Ten impenetrable particles of unequal masses

Point particles of masses 2, 2, 2, 2, 3, 2, 3, 2, 2 and 2 keep that order in a hard box of length 1. H = −Σ(1/mᵢ)∂ᵢ², and ψ vanishes at every contact, so this is a billiard in a 10-simplex. Bound its ground energy E, in units of π².

Bounds are rounded outwards (lower ones down, upper ones up). Percentages come from the printed bounds.

Equal masses m are free fermions with E = 385/m, and adding mass lowers E, so 385/3 ≤ E ≤ 385/2.

Let s₀, …, s₁₀ be the gaps. Their product φ is positive, and its local energy Hφ/φ, whose minimum is a lower bound (Barta), is 1/(s₀s₁) + 1/(s₁s₂) + 1/(s₂s₃) + 1/(s₃s₄) + 2/(3s₄s₅) + 1/(s₅s₆) + 2/(3s₆s₇) + 1/(s₇s₈) + 1/(s₈s₉) + 1/(s₉s₁₀). Apply AM–GM with the weights (8, 6, 6, 6, 5, 7, 5, 7, 5, 8)/63. The resulting monomial is least at s = (8, 14, 12, 12, 11, 12, 12, 12, 12, 13, 8)/126, so π²E ≥ 8×63³/(8¹⁶·10⁵·11¹¹·12⁹⁰·13¹³·14²⁸·15¹⁰·16¹⁶)^(1/63), or E ≥ 110.3.

Dropping the kinetic energy of every (k + 1)-th particle turns it into a wall that may stand anywhere. A block between walls costs e/length², and by Hölder the blocks together cost at least (Σ∛e)³. Unequal blocks are triangles and tetrahedra, certified by finite elements. Their e and all cube roots are rounded down.

k | frozen particles | blocks' masses and e | cost
1 | 1, 3, 5, 7, 9 | (2) 1/2; (2) 1/2; (2) 1/2; (2) 1/2; (2) 1/2 | (0.793 + 0.793 + 0.793 + 0.793 + 0.793)³ ≥ 62.33
1 | 2, 4, 6, 8, 10 | (2) 1/2; (2) 1/2; (3) 1/3; (3) 1/3; (2) 1/2 | (0.793 + 0.793 + 0.693 + 0.693 + 0.793)³ ≥ 53.36
2 | 1, 4, 7, 10 | (2, 2) 5/2; (3, 2) 2.062; (2, 2) 5/2 | (1.357 + 1.272 + 1.357)³ ≥ 63.33
2 | 2, 5, 8 | (2) 1/2; (2, 2) 5/2; (2, 3) 2.062; (2, 2) 5/2 | (0.793 + 1.357 + 1.272 + 1.357)³ ≥ 109.1
2 | 3, 6, 9 | (2, 2) 5/2; (2, 3) 2.062; (3, 2) 2.062; (2) 1/2 | (1.357 + 1.272 + 1.272 + 0.793)³ ≥ 103.4
3 | 1, 5, 9 | (2, 2, 2) 7; (2, 3, 2) 6.265; (2) 1/2 | (1.912 + 1.843 + 0.793)³ ≥ 94.07
3 | 2, 6, 10 | (2) 1/2; (2, 2, 3) 6.125; (3, 2, 2) 6.125 | (0.793 + 1.829 + 1.829)³ ≥ 88.18
3 | 3, 7 | (2, 2) 5/2; (2, 3, 2) 6.265; (2, 2, 2) 7 | (1.357 + 1.843 + 1.912)³ ≥ 133.5
3 | 4, 8 | (2, 2, 2) 7; (3, 2, 3) 5.325; (2, 2) 5/2 | (1.912 + 1.746 + 1.357)³ ≥ 126.1

Each particle moves in k of its k + 1 rows, so E ≥ 62.33 + 53.36 ≥ 115.6, E ≥ (63.33 + 109.1 + 103.4)/2 ≥ 137.9 and E ≥ (94.07 + 88.18 + 133.5 + 126.1)/3 ≥ 147.2. From above, try Πsᵃ, with a power a for each gap.

gap | adjacent Σ1/m | a | Σ(1/m)/(2a − 1) | mean s
s₀ | 1/2 | 5/4 | 1/3 | 3.5/43 = 0.081
s₁ | 1/2 + 1/2 = 1 | 3/2 | 1/2 | 4/43 = 0.093
s₂ | 1/2 + 1/2 = 1 | 3/2 | 1/2 | 4/43 = 0.093
s₃ | 1/2 + 1/2 = 1 | 3/2 | 1/2 | 4/43 = 0.093
s₄ | 1/2 + 1/3 = 5/6 | 3/2 | 5/12 | 4/43 = 0.093
s₅ | 1/3 + 1/2 = 5/6 | 3/2 | 5/12 | 4/43 = 0.093
s₆ | 1/2 + 1/3 = 5/6 | 3/2 | 5/12 | 4/43 = 0.093
s₇ | 1/3 + 1/2 = 5/6 | 3/2 | 5/12 | 4/43 = 0.093
s₈ | 1/2 + 1/2 = 1 | 3/2 | 1/2 | 4/43 = 0.093
s₉ | 1/2 + 1/2 = 1 | 3/2 | 1/2 | 4/43 = 0.093
s₁₀ | 1/2 | 5/4 | 1/3 | 3.5/43 = 0.081

With Σ(2a + 1) = 43 and the fourth column's sum, Dirichlet's integral gives π²E ≤ 42×41×(29/6)/4. A polynomial factor improves on it:

degree | terms | E ≤ | excess over 147.2 | time
0 | 1 | 210.9 | 43% | 9 ms
1 | 11 | 209.8 | 43% | 10 ms
2 | 66 | 194.7 | 32% | 20 ms
3 | 286 | 191.4 | 30% | 0.2 s

So 147.2 ≤ E ≤ 191.4, where the lower bound is that of k = 3. The last trial state has the mean gaps (0.077, 0.096, 0.097, 0.097, 0.092, 0.091, 0.091, 0.091, 0.096, 0.096, 0.076).